11 repelling beads joined by 10 springs into a star with arms of 1, 1, 2, 3 and 3 springs

Classical beads a to k move in three dimensions. Each of the springs ab, bc, cd, de, df, dg, di, gh, ij, jk has the energy r²/2, and each of the 55 pairs of beads adds 1/r³, r being their distance. Springs can cross. Enclose the lowest energy E₀.

Bounds are rounded outwards (lower ones down, upper ones up), the best c down, and energies in other dimensions up. Unless stated otherwise, gaps come from the printed bounds, and shares of the gap are rounded so that they add up.

For any w > 0, 1/r³ ≥ m(w) − wr²/2 with m = (5/2)(w/3)^(3/5), and equality at w = 3/r⁵. Giving each pair a weight w leaves Σ m(w) plus a quadratic form in the positions, with the matrix Ω = L − L(w), where L is the springs' graph Laplacian and L(w) that of the weights. So Ω ⪰ 0 proves E₀ ≥ Σ m(w).

Equal weights. The degrees are 1, 2, 2, 5, 1, 1, 2, 1, 2, 2, 1, and det(λ − L) = λ(λ − 1)(λ³ − 5λ² + 6λ − 1)(λ⁶ − 14λ⁵ + 70λ⁴ − 159λ³ + 168λ² − 75λ + 11). Its lowest nonzero root, 0.1981, must cover the eigenvalue 11w of L(w), so w = 0.018 (rounded down) and E₀ ≥ 6.38.

Paths. There are 10, 15, 14, 11, 4, 1 pairs at graph distances D = 1, 2, 3, 4, 5, 6. Try w = c/D⁵. By Cauchy–Schwarz a pair's r² is at most D times the sum of r² along a shortest path, so it loads each spring there by c/D⁴, shared equally among such paths. The loads, divided by c, are
cd di: 1 + 5/16 + 7/81 + 7/256 + 3/625 + 1/1296 = 1.4318
dg: 1 + 5/16 + 6/81 + 4/256 + 2/625 = 1.4054
de df: 1 + 4/16 + 3/81 + 2/256 = 1.2948
bc ij: 1 + 2/16 + 5/81 + 6/256 + 3/625 + 1/1296 = 1.2157
gh: 1 + 1/16 + 4/81 + 2/256 + 2/625 = 1.1229
ab jk: 1 + 1/16 + 1/81 + 4/256 + 2/625 + 1/1296 = 1.0944
Loads up to 1 keep Ω ⪰ 0, so c ≈ 0.6984. The unrounded c gives m ≈ 1.0426, 0.1303, 0.0386, 0.0163, 0.0083, 0.0048 and E₀ ≥ 13.13. Testing Ω directly allows c = 0.791, for 14.15.

Free weights. E is convex in the Gram matrix of the beads, so its minimum in 10 dimensions is easy to find, and its unrounded distances give the best w, here rounded down.
pairs | D | r | w | m | r in 3D
ab jk | 1 | 1.269 | 0.909 | 1.2213 | 1.27
bc ij | 1 | 1.305 | 0.791 | 1.1235 | 1.31
cd di | 1 | 1.405 | 0.548 | 0.9014 | 1.42
de df | 1 | 1.361 | 0.641 | 0.9903 | 1.37
dg | 1 | 1.397 | 0.563 | 0.9162 | 1.41
gh | 1 | 1.281 | 0.868 | 1.1879 | 1.28
ac ik | 2 | 2.575 | 0.0265 | 0.1464 | 2.58
bd dj | 2 | 2.710 | 0.0205 | 0.1255 | 2.72
ce cf ei fi | 2 | 2.171 | 0.0622 | 0.2443 | 1.97
cg gi | 2 | 2.253 | 0.0516 | 0.2184 | 2.43
ci | 2 | 2.283 | 0.0484 | 0.2102 | 2.47
dh | 2 | 2.678 | 0.0217 | 0.1299 | 2.69
ef | 2 | 2.112 | 0.0713 | 0.2652 | 2.74
eg fg | 2 | 2.158 | 0.064 | 0.2485 | 1.96
ad dk | 3 | 3.979 | 0.003 | 0.0396 | 3.99
be bf ej fj | 3 | 3.289 | 0.00779 | 0.0702 | 3.05
bg gj | 3 | 3.399 | 0.0066 | 0.0636 | 3.62
bi cj | 3 | 3.445 | 0.00618 | 0.0611 | 3.67
ch hi | 3 | 3.380 | 0.0068 | 0.0647 | 3.60
eh fh | 3 | 3.252 | 0.00824 | 0.0726 | 3.01
ae af ek fk | 4 | 4.472 | 0.00167 | 0.0279 | 4.22
ag gk | 4 | 4.596 | 0.00146 | 0.0257 | 4.83
ai ck | 4 | 4.651 | 0.00137 | 0.0248 | 4.89
bh hj | 4 | 4.357 | 0.00191 | 0.0302 | 4.66
bj | 4 | 4.452 | 0.00171 | 0.0283 | 4.76
ah hk | 5 | 5.441 | 0.000629 | 0.0155 | 5.79
aj bk | 5 | 5.556 | 0.000566 | 0.0146 | 5.91
ak | 6 | 6.572 | 0.000244 | 0.0088 | 6.99
Ω has the diagonal 0.054, 0.247, 0.396, 1.99, 0.072, 0.072, 0.322, 0.075, 0.396, 0.247, 0.054, and exact elimination finds only the positive pivots 0.05, 0.09, 0.09, 0.199, 0.002, 0.001, 0.153, 0.0007, 0.05, 0.003. So E₀ ≥ 14.89. Weights of 14 digits (0.01 s) give 14.89, and with the best of 150 descents in 3D,
14.89 ≤ E₀ ≤ 15.03.

Relative to the upper bound, the gap is 58% with equal weights, 13% with paths, 5.9% with the best c and 0.93% with free weights. The relaxed optimum spans 4 dimensions (numerically), with Σx² = 34.1, 18.0, 5.09, 2.23 along its principal axes. The trial has Σx² = 38.8, 19.8, 3.76. Of the gap, from unrounded values, 0.1% is the quadratic form Ω, and the tangents lose 99.9%, led by the rows of ef (42.4%), ce (23.0%) and eg (11.5%). The best energies found in 1D (26.51) and in 2D (15.48) obey the same bound.